Closed-form bounds for a benzenoid C₃₁H₁₇ radical of eight rings in the Hubbard model

The molecule is C₃₁H₁₇, with the SMILES [CH]1C=Cc2ccc3ccc4cc5c6ccccc6c6ccccc6c5c5cc1c2c3c45. Its 31 carbons, numbered in that order, have one π orbital each, and the 38 bonds are 1–2–…–31, 1–28, 4–29, 7–30, 10–31, 12–25, 13–18, 19–24 and 26–31. The Hamiltonian is H = −t Σ hᵢⱼ + U Σ nᵢ↑nᵢ↓, where hᵢⱼ = Σσ (c†ᵢσ cⱼσ + h.c.) hops along a bond. Here t = 1 and U = 12, so energies are in units of t.

We bracket E₀, the lowest energy of this finite lattice model with 31 π electrons, from the bond graph and its spectrum. Working figures are rounded, while bounds come from interval arithmetic.

Bounds are rounded outwards (lower ones down, upper ones up), and working figures to the nearest. Gaps and percentages come from the printed bounds.

The graph is bipartite, with the 16 atoms 1, 3, 5, 7, 9, 11, 13, 15, 17, 19, 21, 23, 25, 27, 29 and 31 on one sublattice and 15 on the other, so by Lieb's theorem the ground state has spin 1/2. Its adjacency matrix A has one zero eigenvalue, and the others are ±x, where y = x² solves y¹⁵ − 38y¹⁴ + 644y¹³ − … − 5967 = 0. So x = 2.65270, 2.45356, 2.10209, 1.98651, 1.91656, 1.59709, 1.49636, 1.31426, 1.25235, 1.21439, 1, 0.93026, 0.79780, 0.68771 and 0.60827. Dropping the repulsion gives E₀ ≥ −2Σx ≥ −44.020.

Langer and Mattis's bound splits H − 93 by spin, into two copies of Tσ + 3Σsᵢ(nᵢσ − ½), where Tσ is one spin's hopping and sᵢ = 2nᵢ,−σ − 1 = ±1 is conserved. With s the diagonal matrix of those signs, each is at least −½tr√(A² + 9 − 3(As + sA)). Changing sign on one sublattice reverses only the last term, so by concavity it can be dropped:
E₀ ≥ 93 − tr√(A² + 9) ≈ 93 − 2(4.0046 + 3.8756 + 3.6632 + 3.5981 + 3.5599 + 3.3986 + 3.3525 + 3.2753 + 3.2509 + 3.2365 + 3.1623 + 3.1409 + 3.1043 + 3.0778 + 3.0610) − 3 = −11.5230, and the certified bound is E₀ ≥ −11.523.

Counting closed walks avoids the eigenvalues. From tr A² = 76, Jensen's inequality gives E₀ ≥ 93 − 31√(76/31 + 9) ≥ −11.905. The graph has 38 bonds, 59 two-bond paths, 94 three-bond paths, 14 three-armed stars and eight 6-cycles, so tr A⁴ = 2×38 + 4×59 = 312 and tr A⁶ = 2×38 + 12×59 + 6×94 + 12×14 + 12×8 = 1612. The Gauss rule with these moments of y = x² has nodes at the roots of 974y² − 6565y + 6292, 1.157 and 5.583, with weights 21.933 and 9.067. It can only overestimate √(y + 9), whose fourth derivative is negative, so E₀ ≥ −11.526, which recovers 99% of the 0.382 that Jensen lost.

For upper bounds, let the two spins fill the negative levels of −A with opposite staggered potentials ±Δ. At Δ = 5.8, with ω = √(x² + Δ²), each eigenvalue ±x contributes −x²/ω to the hopping energy and Δ/ω to the total staggered moment.

x | eigenvalues | ω | x²/ω | Δ/ω
2.65270 | 2 | 6.37784 | 1.10332 | 0.90940
2.45356 | 2 | 6.29762 | 0.95591 | 0.92098
2.10209 | 2 | 6.16918 | 0.71627 | 0.94016
1.98651 | 2 | 6.13076 | 0.64368 | 0.94605
1.91656 | 2 | 6.10845 | 0.60133 | 0.94950
1.59709 | 2 | 6.01587 | 0.42399 | 0.96412
1.49636 | 2 | 5.98992 | 0.37381 | 0.96829
1.31426 | 2 | 5.94704 | 0.29044 | 0.97528
1.25235 | 2 | 5.93367 | 0.26432 | 0.97747
1.21439 | 2 | 5.92577 | 0.24887 | 0.97878
1.00000 | 2 | 5.88558 | 0.16991 | 0.98546
0.93026 | 2 | 5.87413 | 0.14732 | 0.98738
0.79780 | 2 | 5.85461 | 0.10872 | 0.99067
0.68771 | 2 | 5.84063 | 0.08098 | 0.99304
0.60827 | 2 | 5.83181 | 0.06344 | 0.99455
0.00000 | 1 | 5.80000 | 0.00000 | 1.00000

The hopping energy is −12.38462, and the moment per atom is m = 0.966525. Each atom's double occupancy is (1 − mᵢ²)/4, and uneven moments only lower the total, so this spin-density wave's repulsion is at most 93(1 − m²) ≈ 6.12214, and E₀ ≤ −6.262. A self-consistent unrestricted determinant reaches −6.266.

A product of singlets puts the six-electron ground state on the hexagons {1, 2, 3, 4, 28, 29}, {7, 8, 9, 10, 30, 31}, {13, 14, 15, 16, 17, 18} and {19, 20, 21, 22, 23, 24} (at most −1.3998 each) and the two-electron one on 5–6, 12–25 and 26–27 (6 − √40 = −0.3246 each), and leaves one electron on atom 11. The other 11 bonds average to zero, so E₀ ≤ −6.572.

With the product of singlets, −11.523 ≤ E₀ ≤ −6.572, a gap of 75% of that state's binding energy from separate atoms. Redoing the closed-form constructions at other U gives:

U | E₀ ≥ | ≤ spin-density wave | ≤ product of singlets | gap to the best of these
0.5 | −40.463 | −40.148 | −34.397 | 0.78%
1 | −37.281 | −36.279 | −31.089 | 2.8%
2 | −31.932 | −28.591 | −25.345 | 12%
4 | −24.306 | −17.373 | −17.160 | 40%
8 | −15.858 | −9.267 | −9.608 | 65%
16 | −8.972 | −4.719 | −4.979 | 80%